# A lower bound from sets of anticommuting Pauli strings: 4 electrons in 4 orbitals of formaldonitrone with its C–H5 bond stretched to 2.35 Å

Formaldonitrone (CH₃NO, SMILES C=[NH+][O-]), with its C–H5 bond stretched from 1.07 to 2.35 Å. Bond lengths in Å: C–N 1.29; N–O 1.24. We keep 4 electrons in 4 localized RHF/6-31G* orbitals, and freeze the other 20. Filled in the mean field: 1 = σ(C–H5), 2 = π(C–N). Empty: 3 = π*(C–N–O), 4 = σ*(C–H5). Only the repulsion integrals that round to at least 30 millihartree in size are kept, and the mean field of the others is included in h.

H = Σ h_pq E_pq + ½ Σ (pq|rs) (E_pq E_rs − δ_qr E_ps), where E_pq = a†_p↑ a_q↑ + a†_p↓ a_q↓. It is defined by these rounded integrals, in units of 10 millihartree, with h_pq = h_qp and (pq|rs) = (qp|rs) = (rs|pq). Any others are zero.
h11 = −143, h22 = −164, h33 = −125, h44 = −131, h14 = −22, h23 = −6
(11|11) = 43, (11|22) = 29, (11|33) = 29, (11|44) = 45, (22|22) = 52, (22|33) = 49, (22|44) = 31, (33|33) = 50, (33|44) = 32, (44|44) = 49
(14|14) = 18, (23|23) = 14
(11|23) = 6, (22|14) = 11, (22|23) = −5, (33|14) = 11, (33|23) = −3, (44|23) = 6
(14|23) = 4

Proved bounds are rounded outwards, and the gaps between them come from the printed numbers. Means, estimates and other approximate numbers below are rounded one at a time, so a list of them can miss its exact total in the last digit, and one that shows as zero may just be small. The bounds and gains that are used to compare choices come from unrounded coefficients, so a proof with rounded ones can differ from them. Choices that are combined are tuned again together, so their gains do not simply add.

The aim is to bound the lowest energy E with two up and two down electrons from below, mainly by using which terms of H anticommute.

## Pauli strings

Give each spin orbital a qubit, and write a string as its 4 up qubits, a dot and its 4 down qubits. The Jordan–Wigner mapping turns an occupation into (1 − Z)/2, and a hop a†_p a_q + a†_q a_p into (XZ…ZX + YZ…ZY)/2, running from p to q. With fixed numbers of up and down electrons, exchanging X and Y in a half that has an even number of each, as all of ours do, leaves a string's mean unchanged, and so does exchanging the two halves, in a ground state that is even or odd under reversing all spins. So we may add up the coefficients of such equivalent strings, and later use whichever of them is convenient. Then E is the mean, in that ground state, of
−315.5 + 27.5 ZIII·IIII + 36 IZII·IIII − 3 IIZI·IIII + 7.5 IIIZ·IIII + 14.5 ZZII·IIII + 14.5 ZIZI·IIII + 13.5 ZIIZ·IIII + 10.75 ZIII·ZIII + 14.5 ZIII·IZII + 14.5 ZIII·IIZI + 22.5 ZIII·IIIZ + 17.5 IZZI·IIII + 15.5 IZIZ·IIII + 13 IZII·IZII + 24.5 IZII·IIZI + 15.5 IZII·IIIZ + 16 IIZZ·IIII + 12.5 IIZI·IIZI + 16 IIZI·IIIZ + 12.25 IIIZ·IIIZ − 11 XZIX·IIII − 11 XIZX·IIII − 11 XZZX·IZII − 11 XZZX·IIZI + 4 IXXI·IIII − 6 ZXXI·IIII − 6 IXXZ·IIII − 6 IXXI·ZIII + 5 IXXI·IZII + 3 IXXI·IIZI − 6 IXXI·IIIZ − 4 XXXX·IIII − 4 XYYX·IIII + 18 XZZX·XZZX + 8 XZZX·IXXI + 14 IXXI·IXXI

Each string P has P² = 1, so 1 ± P = (1 ± P)²/2 is a square. Bounding every string by itself gives E ≥ −315.5 − 449.5 = −765.

## A trial state

H is small enough to diagonalize numerically, so we use the ground state and its energy to choose a short trial state, allowing up to nine configurations and 36 determinants in all. For an upper bound, mix these configurations, where |2200⟩ means a†_1↑ a†_1↓ a†_2↑ a†_2↓ acting on the vacuum, and so on:
φ1 = |2200⟩
φ2 = |0202⟩
φ3 = |2020⟩
φ4 = |0022⟩
The determinant |2200⟩ has the energy −2·143 − 2·164 + 43 + 52 + 4·29 = −403. By the Slater–Condon rules, the lower triangle of ⟨φi|H + 403|φj⟩ is
φ1: 0
φ2: 18, 38
φ3: 14, 0, 76
φ4: 0, 14, 18, 118
Take ψ = 50 φ1 − 20 φ2 − 9 φ3 + 3 φ4. Then ⟨ψ|H + 403|ψ⟩ = −28834 and ⟨ψ|ψ⟩ = 2990, so E ≤ −403 − 28834/2990 ≤ −412.64.

## Using the numbers of electrons

A term c P wastes |c| + c ⟨P⟩, which we work out, like the later slacks and sums of squares, from unrounded means. In ψ, the strings with only Z waste about 241.5, because they can't all take their best signs at once, and the others waste 110.9. But the numbers of electrons are fixed, so
M↑ = ZIII·IIII + IZII·IIII + IIZI·IIII + IIIZ·IIII
is zero. So we can add ½ (M B + B M) for any B, which is the product M B without the pairs of strings that anticommute. Each string in B adds its coefficient to all its products with a single Z, so it can reduce several of them at once. We can also subtract a product (1 ± P)(1 ± P′) of commuting strings, which is a square, and wastes little if one factor nearly vanishes in ψ. We let B have a constant, each single Z and each hop with a nonzero (pq|rr), and allow every product in which P and P′ are single Z, or are ZZ that share a Z. We expect good multiples to cancel the strings whose signs are wrong for ψ, and to leave large ones with the right sign, as the next step will need those. To find the multiples, we don't use ψ, but look ahead, and tune them for a high bound together with sets of anticommuting strings of any size, with a small penalty on the products. We keep those multiples throughout, though others may suit single strings or pairs better. With multiples that were tuned numerically, together with anticommuting sets, adding
M↑ (−15.25 − 5.5 ZIII·IIII − 8.5 IZII·IIII − 9 IIZI·IIII − 7 IIIZ·IIII − 10.25 IIII·ZIII − 12 IIII·IZII − 12.5 IIII·IIZI − 11.25 IIII·IIIZ + 11 XZZX·IIII + 6 IXXI·IIII + 0.5 IIII·IXXI)
and subtracting
0.5(1 + ZIII·IIII)(1 + IZII·IIII) + 0.5(1 + ZIII·IIII)(1 + IIII·ZIII) + 8.25(1 + ZIII·IIII)(1 − IIII·IIZI) + (1 + IZII·IIII)(1 + IIII·IZII) + 7.75(1 + IZII·IIII)(1 − IIII·IIIZ) + (1 + ZIIZ·IIII)(1 + ZIII·IIIZ)
leaves the constant −364.5 and these strings.

| string | coefficient | mean in ψ |
| --- | --- | --- |
| ZIII·IIII | 2.5 | −0.73 |
| IZII·IIII | 10.5 | −0.94 |
| IIZI·IIII | −10 | 0.94 |
| ZIII·IZII | −7.75 | 0.68 |
| IIZI·IIIZ | −7.75 | 0.68 |
| XZZX·IZII | −11 | 0.00 |
| XZZX·IIZI | −11 | 0.00 |
| IXXI·IIII | 4 | 0.00 |
| IXXI·ZIII | −5.5 | 0.00 |
| IXXI·IZII | 5.5 | 0.00 |
| IXXI·IIZI | 3.5 | 0.00 |
| IXXI·IIIZ | −5.5 | 0.00 |
| XXXX·IIII | −4 | 0.00 |
| XYYX·IIII | −4 | 0.00 |
| XZZX·XZZX | 18 | −0.69 |
| XZZX·IXXI | 8 | 0.00 |
| IXXI·IXXI | 14 | −0.34 |

The products waste about 0.6. Now the strings with only Z waste about 6.9 and the others 76.9, and bounding each by itself gives E ≥ −364.5 − 132.5 = −497.

## Pairs of anticommuting strings

Two strings anticommute when the number of places at which they have different letters, neither of them I, is odd. If all the strings in A = Σ c P anticommute with each other, their cross terms cancel and A² = Σ c². So for any r ≥ √(Σ c²), r + A ≥ (r + A)²/2r ≥ 0, and the whole set costs r in place of Σ |c|. We take r to be that root, rounded up. A small term x that joins a large term z then adds only about x²/2z. So we expect a string whose mean is small to do best with a partner that is large and already has the right sign. A large string can be divided among several sets, and it is best divided in proportion to the sizes of its partners.

Searching numerically through the 82 inequivalent pairs for the best bound, and then dropping any that add little, gives these.

| set | r | slack in ψ |
| --- | --- | --- |
| −6.1 IIZI·IIII − 5.5 IXXI·ZIII | 8.22 | 2.49 |
| −3.9 IIZI·IIII + 3.5 IXXI·IIZI | 5.25 | 1.58 |
| −3.8 XZZX·IIZI + 4 IIII·IXXI | 5.52 | 5.52 |
| −5.3 XZZX·IIZI + 5.5 IZII·IXXI | 7.64 | 7.64 |
| −7.75 ZIII·IZII + 9 XZZX·XZZX | 11.88 | 0.44 |
| −7.75 IIZI·IIIZ + 9 XZZX·XZZX | 11.88 | 0.44 |
| −2.2 XZZX·IZII + 2.3 XZZX·IXXI | 3.19 | 3.19 |
| −5.5 IXXI·IIIZ + 5.7 IXXI·XZZX | 7.93 | 7.93 |
| 10.5 IZII·IIII + 10.9 IXXI·IXXI | 15.14 | 1.55 |
| −1.1 XZZX·IZII + 1.2 IXXI·IXXI | 1.63 | 1.22 |
| −1.9 XZZX·IIZI + 1.9 IXXI·IXXI | 2.69 | 2.04 |
| −3.8 XZZX·IZII − 4 IIII·XXXX | 5.52 | 5.52 |
| −3.9 XZZX·IZII − 4 IIII·XYYX | 5.59 | 5.59 |

That leaves, outside any set,
2.5 ZIII·IIII
whose sizes add up to 2.5, with a slack of about 0.68 in ψ.
Hence E ≥ −364.5 − 8.22 − 5.25 − 5.52 − 7.64 − 11.88 − 11.88 − 3.19 − 7.93 − 15.14 − 1.63 − 2.69 − 5.52 − 5.59 − 2.5 = −459.08.

## Larger sets

The same square shows that the means of anticommuting strings obey the uncertainty relation Σ ⟨P⟩² ≤ 1. The bound above, with its best shares, would be reached if each string had the mean −c/r of its set, or ±1 outside any set. A larger set can help only if those means break the relation. Repeat the numerical search, with sets of any size. Its result includes seven larger sets. The table has the three with the largest r, and for comparison four random sets, cut to their three largest strings. The last column is what each would add alone to the pairs' bound (computed, not proved).

| source | strings | means that reach the bound | their sum of squares | the same sum in ψ | gain |
| --- | --- | --- | --- | --- | --- |
| the search | IIZI·IIIZ, IXXI·IZII, IZII·XZZX, IXXI·IXXI | 0.65, −0.72, 0.69, −0.72 | 1.95 | 0.58 | 2.7 |
| the search | IZII·IIII, IXXI·IIIZ, IXXI·XZZX | −0.69, 0.69, −0.72 | 1.48 | 0.88 | 2.3 |
| the search | IIZI·IIIZ, IXXI·ZIII, XZZX·XZZX | 0.65, 0.67, −0.76 | 1.45 | 0.93 | 1.7 |
| random | ZIII·IIII, XZZX·IIZI, XZZX·IXXI | −1.00, 0.69, −0.72 | 2.00 | 0.53 | 1.8 |
| random | ZIII·IZII, XZZX·IIZI, IXXI·IXXI | 0.65, 0.69, −0.72 | 1.43 | 0.58 | 1.1 |
| random | IIZI·IIIZ, IIZI·XZZX, XXXX·IIII | 0.65, 0.69, 0.72 | 1.43 | 0.46 | 1.0 |
| random | IIZI·IIIZ, IIZI·XZZX, IXXI·IXXI | 0.65, 0.69, −0.72 | 1.43 | 0.58 | 1.1 |

In full, that search gives these sets.

| set | r | slack in ψ |
| --- | --- | --- |
| −1.7 ZIII·IZII − 3.2 XZZX·IIZI + 4 IIII·IXXI | 5.4 | 4.25 |
| −10 IIZI·IIII − 4 XYYX·IIII | 10.78 | 1.38 |
| 2.5 ZIII·IIII + 4.6 XZZX·XZZX | 5.24 | 0.26 |
| −2.7 IIZI·IIIZ − 3.1 IXXI·ZIII + 7.6 XZZX·XZZX | 8.65 | 1.60 |
| −2 ZIII·IZII − 2.4 ZIII·IXXI + 5.8 XZZX·XZZX | 6.59 | 1.25 |
| 10.5 IZII·IIII − 5.5 IXXI·IIIZ + 8 IXXI·XZZX | 14.31 | 4.44 |
| −5.05 IIZI·IIIZ + 5.5 IXXI·IZII − 11 IZII·XZZX + 9.5 IXXI·IXXI | 16.35 | 9.68 |
| −2.35 ZIII·IZII − 4.6 XZZX·IIZI + 3.5 IIZI·IXXI + 4.5 IXXI·IXXI | 7.7 | 4.57 |
| −1.7 ZIII·IZII − 3.2 XZZX·IIZI − 4 IIII·XXXX | 5.4 | 4.25 |

Hence E ≥ −364.5 − 5.4 − 10.78 − 5.24 − 8.65 − 6.59 − 14.31 − 16.35 − 7.7 − 5.4 = −444.92.

## Result

So −444.92 ≤ E ≤ −412.64 is proved for this Hamiltonian. The window is 32.28 wide (about 323 millihartree). Diagonalizing in floating point gives E ≈ −412.80, which isn't part of the proof.

# The same method for one C–N σ bond and one N–N σ bond of 1,2,4-triazole

1,2,4-triazole (C₂H₃N₃, SMILES c1nc[nH]n1, with its heavy atoms numbered from the left). Bond lengths in Å: C3–N4 1.35; N4–N5 1.34. We keep 4 electrons in 4 atom-centred combinations of RHF/6-31G* orbitals, and freeze the other 32. They are 1 = sp(C3→N4), 2 = sp(N4→C3), 3 = sp(N4→N5), 4 = sp(N5→N4). Only the Coulomb integrals (pp|qq) and the larger exchange integrals (pq|pq) are kept, and the mean field of the others is included in h.

H = Σ h_pq E_pq + ½ Σ (pq|rs) (E_pq E_rs − δ_qr E_ps), where E_pq = a†_p↑ a_q↑ + a†_p↓ a_q↓. It is defined by these rounded integrals, in units of 5 millihartree, with h_pq = h_qp and (pq|rs) = (qp|rs) = (rs|pq). Any others are zero.
h11 = −340, h22 = −497, h33 = −492, h44 = −373, h12 = −115, h13 = −14, h14 = −14, h23 = −22, h24 = −18, h34 = −108
(11|11) = 161, (11|22) = 113, (11|33) = 83, (11|44) = 58, (22|22) = 196, (22|33) = 149, (22|44) = 82, (33|33) = 189, (33|44) = 114, (44|44) = 188
(23|23) = 13

The aim is to bound the lowest energy E with two up and two down electrons from below, mainly by using which terms of H anticommute.

## Pauli strings

Give each spin orbital a qubit, and write a string as its 4 up qubits, a dot and its 4 down qubits. With fixed numbers of up and down electrons, exchanging X and Y in a half that has an even number of each, as all of ours do, leaves a string's mean unchanged, and so does exchanging the two halves, in a ground state that is even or odd under reversing all spins. So we may add up the coefficients of such equivalent strings, and later use whichever of them is convenient. Then E is the mean, in that ground state, of
−926 + 5.5 ZIII·IIII + 61.5 IZII·IIII + 58 IIZI·IIII + 25 IIIZ·IIII + 56.5 ZZII·IIII + 41.5 ZIZI·IIII + 29 ZIIZ·IIII + 40.25 ZIII·ZIII + 56.5 ZIII·IZII + 41.5 ZIII·IIZI + 29 ZIII·IIIZ + 68 IZZI·IIII + 41 IZIZ·IIII + 49 IZII·IZII + 74.5 IZII·IIZI + 41 IZII·IIIZ + 57 IIZZ·IIII + 47.25 IIZI·IIZI + 57 IIZI·IIIZ + 47 IIIZ·IIIZ − 230 XXII·IIII − 28 XZXI·IIII − 28 XZZX·IIII − 44 IXXI·IIII − 36 IXZX·IIII − 216 IIXX·IIII + 13 IXXI·IXXI

Bounding every string by itself gives E ≥ −926 − 1521 = −2447.

## A trial state

H is small enough to diagonalize numerically, so we use the ground state and its energy to choose a short trial state, allowing up to nine configurations and 36 determinants in all. For an upper bound, mix these configurations, where |02↑↓⟩ means a†_2↑ a†_2↓ a†_3↑ a†_4↓ acting on the vacuum, and so on:
φ1 = |↑↓↑↓⟩ − |↑↓↓↑⟩ − |↓↑↑↓⟩ + |↓↑↓↑⟩
φ2 = |02↑↓⟩ − |02↓↑⟩
φ3 = |↑↓20⟩ − |↓↑20⟩
φ4 = |0220⟩
φ5 = |20↑↓⟩ − |20↓↑⟩
φ6 = |2020⟩
φ7 = |↑↓02⟩ − |↓↑02⟩
φ8 = |0202⟩
φ9 = |2002⟩
The determinant |↑↓↑↓⟩ has the energy −340 − 497 − 492 − 373 + 113 + 83 + 58 + 149 + 82 + 114 = −1103. By the Slater–Condon rules, the lower triangle of ⟨φi|H + 1103|φj⟩ is
φ1: −26
φ2: −460, 6
φ3: −432, 0, 70
φ4: 0, −216, −230, 80
φ5: −460, 0, 0, 0, 230
φ6: 0, 0, −230, 0, −216, 121
φ7: −432, 0, 0, 0, 0, 0, 202
φ8: 0, −216, 0, 0, 0, 0, −230, 75
φ9: 0, 0, 0, 0, −216, 0, −230, 0, 258
Take ψ = 47 φ1 + 50 φ2 + 44 φ3 + 44 φ4 + 33 φ5 + 34 φ6 + 35 φ7 + 40 φ8 + 23 φ9. Then ⟨ψ|H + 1103|ψ⟩ = −10874720 and ⟨ψ|ψ⟩ = 27557, so E ≤ −1103 − 10874720/27557 ≤ −1497.62.

## Using the numbers of electrons

A term c P wastes |c| + c ⟨P⟩, which we work out, like the later slacks and sums of squares, from unrounded means. In ψ, the strings with only Z waste about 790.5, because they can't all take their best signs at once, and the others waste 158.9. But the numbers of electrons are fixed, so
M↑ = ZIII·IIII + IZII·IIII + IIZI·IIII + IIIZ·IIII
is zero. So we can add ½ (M B + B M) for any B, which is the product M B without the pairs of strings that anticommute. With multiples that were tuned numerically, together with anticommuting sets, adding
M↑ (−25 − 5.5 ZIII·IIII − 20 IZII·IIII − 36 IIZI·IIII − 21 IIIZ·IIII − 13 IIII·ZIII − 33.5 IIII·IZII − 41 IIII·IIZI − 16 IIII·IIIZ)
and subtracting
1.75(1 − ZIII·IIII)(1 − IIII·ZIII) + 9(1 + IZII·IIII)(1 + IIZI·IIII) + 10(1 + ZZII·IIII)(1 + ZIII·ZIII)
leaves the constant −1029.25 and these strings.

| string | coefficient | mean in ψ |
| --- | --- | --- |
| ZIII·IIII | −16 | 0.17 |
| IZII·IIII | 27.5 | −0.17 |
| IIZI·IIII | 24 | −0.09 |
| ZZII·IIII | 21 | −1.00 |
| ZIIZ·IIII | 2.5 | −0.01 |
| ZIII·ZIII | 15.5 | −0.10 |
| ZIII·IIZI | −12.5 | 0.01 |
| IZZI·IIII | 3 | −0.01 |
| IZII·IZII | 15.5 | −0.10 |
| IZII·IIIZ | −8.5 | 0.01 |
| IIZI·IIZI | 6.25 | −0.16 |
| IIIZ·IIIZ | 31 | −0.16 |
| XXII·IIII | −230 | 0.98 |
| XZXI·IIII | −28 | 0.00 |
| XZZX·IIII | −28 | 0.00 |
| IXXI·IIII | −44 | 0.00 |
| IXZX·IIII | −36 | 0.00 |
| IIXX·IIII | −216 | 0.98 |
| IXXI·IXXI | 13 | 0.00 |

The products waste about 7.6. Now the strings with only Z waste about 143.4 and the others 158.9, and bounding each by itself gives E ≥ −1029.25 − 778.25 = −1807.5.

## Pairs of anticommuting strings

Searching numerically through the 64 inequivalent pairs for the best bound, and then dropping any that add little, gives these.

| set | r | slack in ψ |
| --- | --- | --- |
| −16 ZIII·IIII − 23.8 XXII·IIII | 28.68 | 2.75 |
| 27.5 IZII·IIII − 40.9 XXII·IIII | 49.29 | 4.73 |
| 15.5 ZIII·ZIII − 23.1 XXII·IIII | 27.82 | 3.74 |
| 15.5 IZII·IZII − 23.1 XXII·IIII | 27.82 | 3.74 |
| −65.5 XXII·IIII − 44 IYYI·IIII | 78.91 | 15.02 |
| −53.6 XXII·IIII − 36 IYZY·IIII | 64.57 | 12.29 |
| 31 IIIZ·IIIZ − 48.5 IIXX·IIII | 57.57 | 5.00 |
| 24 IIZI·IIII − 37.5 IIYY·IIII | 44.53 | 5.69 |
| 6.25 IIZI·IIZI − 9.8 IIYY·IIII | 11.63 | 1.01 |
| −28 XZXI·IIII − 43.7 IIYY·IIII | 51.91 | 9.07 |
| −8.5 IZII·IIIZ − 13.3 IIII·IIXX | 15.79 | 2.66 |
| −28 IIII·XZZX − 43.7 IIII·IIXX | 51.91 | 9.07 |
| −12.5 ZIII·IIZI − 19.5 IIII·IIYY | 23.17 | 3.92 |
| 21 ZZII·IIII + 13 IXXI·IXXI | 24.7 | 3.70 |

That leaves, outside any set,
2.5 ZIIZ·IIII + 3 IZZI·IIII
whose sizes add up to 5.5, with a slack of about 5.44 in ψ.
Hence E ≥ −1029.25 − 28.68 − 49.29 − 27.82 − 27.82 − 78.91 − 64.57 − 57.57 − 44.53 − 11.63 − 51.91 − 15.79 − 51.91 − 23.17 − 24.7 − 5.5 = −1593.05.

## Larger sets

Repeat the numerical search, with sets of any size. Its result includes ten larger sets. The table has the three with the largest r, and for comparison four random sets, cut to their three largest strings. The last column is what each would add alone to the pairs' bound (computed, not proved).

| source | strings | means that reach the bound | their sum of squares | the same sum in ψ | gain |
| --- | --- | --- | --- | --- | --- |
| the search | IIIZ·IIIZ, XZZX·IIII, IXZX·IIII, IIXX·IIII | −0.54, 0.54, 0.56, 0.84 | 1.60 | 0.99 | 20.4 |
| the search | IZII·IIII, XXII·IIII, IYYI·IIII, IYZY·IIII | −0.56, 0.83, 0.56, 0.56 | 1.62 | 0.98 | 22.1 |
| the search | IIZI·IIII, XZXI·IIII, IXXI·IIII, IIYY·IIII | −0.54, 0.54, 0.56, 0.84 | 1.60 | 0.97 | 19.0 |
| random | ZZII·IIII, IXXI·IIII, IXZX·IIII | −0.85, 0.56, 0.56 | 1.34 | 1.00 | 1.2 |
| random | ZIIZ·IIII, XXII·IIII, IYZY·IIII | −1.00, 0.83, 0.56 | 2.00 | 0.95 | 2.5 |
| random | IZII·IIIZ, IIII·IIXX, IXXI·IYYI | 0.54, 0.84, −0.53 | 1.28 | 0.96 | 1.5 |
| random | XXII·IIII, XZXI·IIII, XZZX·IIII | 0.83, 0.54, 0.54 | 1.27 | 0.95 | 2.5 |

In full, that search gives these sets.

| set | r | slack in ψ |
| --- | --- | --- |
| −16 ZIII·IIII − 42.2 XXII·IIII − 5.7 XZXI·IIII − 7 XZZX·IIII | 46.03 | 2.16 |
| 15.5 ZIII·ZIII − 40.9 XXII·IIII − 5.6 XZXI·IIII − 6.8 XZZX·IIII | 44.62 | 3.18 |
| 27.5 IZII·IIII − 78.3 XXII·IIII − 16.4 IYYI·IIII − 11.8 IYZY·IIII | 85.42 | 4.39 |
| 15.5 IZII·IZII − 44.2 XXII·IIII − 9.3 IYYI·IIII − 6.6 IYZY·IIII | 48.21 | 3.55 |
| 3 IZZI·IIII − 1.1 IXZX·IIII − 7.5 IIXX·IIII | 8.16 | 0.78 |
| 31 IIIZ·IIIZ − 14.2 XZZX·IIII − 12.8 IXZX·IIII − 85.1 IIXX·IIII | 92.57 | 4.12 |
| 24 IIZI·IIII − 9.4 XZXI·IIII − 14.5 IXXI·IIII − 69.1 IIYY·IIII | 75.17 | 5.35 |
| 6.25 IIZI·IIZI − 2.4 XZXI·IIII − 3.8 IXXI·IIII − 18 IIYY·IIII | 19.58 | 0.92 |
| −12.5 ZIII·IIZI − 4.9 IIII·XZXI − 36.3 IIII·IIYY + 7.8 IXXI·IXXI | 39.49 | 3.77 |
| −8.5 IZII·IIIZ − 24.4 XXII·IIII − 3.7 IYZY·IIII + 5.2 IYYI·IXXI | 26.62 | 2.73 |

That leaves, outside any set,
21 ZZII·IIII + 2.5 ZIIZ·IIII
whose sizes add up to 23.5, with a slack of about 2.47 in ψ.
Hence E ≥ −1029.25 − 46.03 − 44.62 − 85.42 − 48.21 − 8.16 − 92.57 − 75.17 − 19.58 − 39.49 − 26.62 − 23.5 = −1538.62.

## Result

So −1538.62 ≤ E ≤ −1497.62 is proved for this Hamiltonian. The window is 41.00 wide (about 205 millihartree). Diagonalizing in floating point gives E ≈ −1497.92, which isn't part of the proof.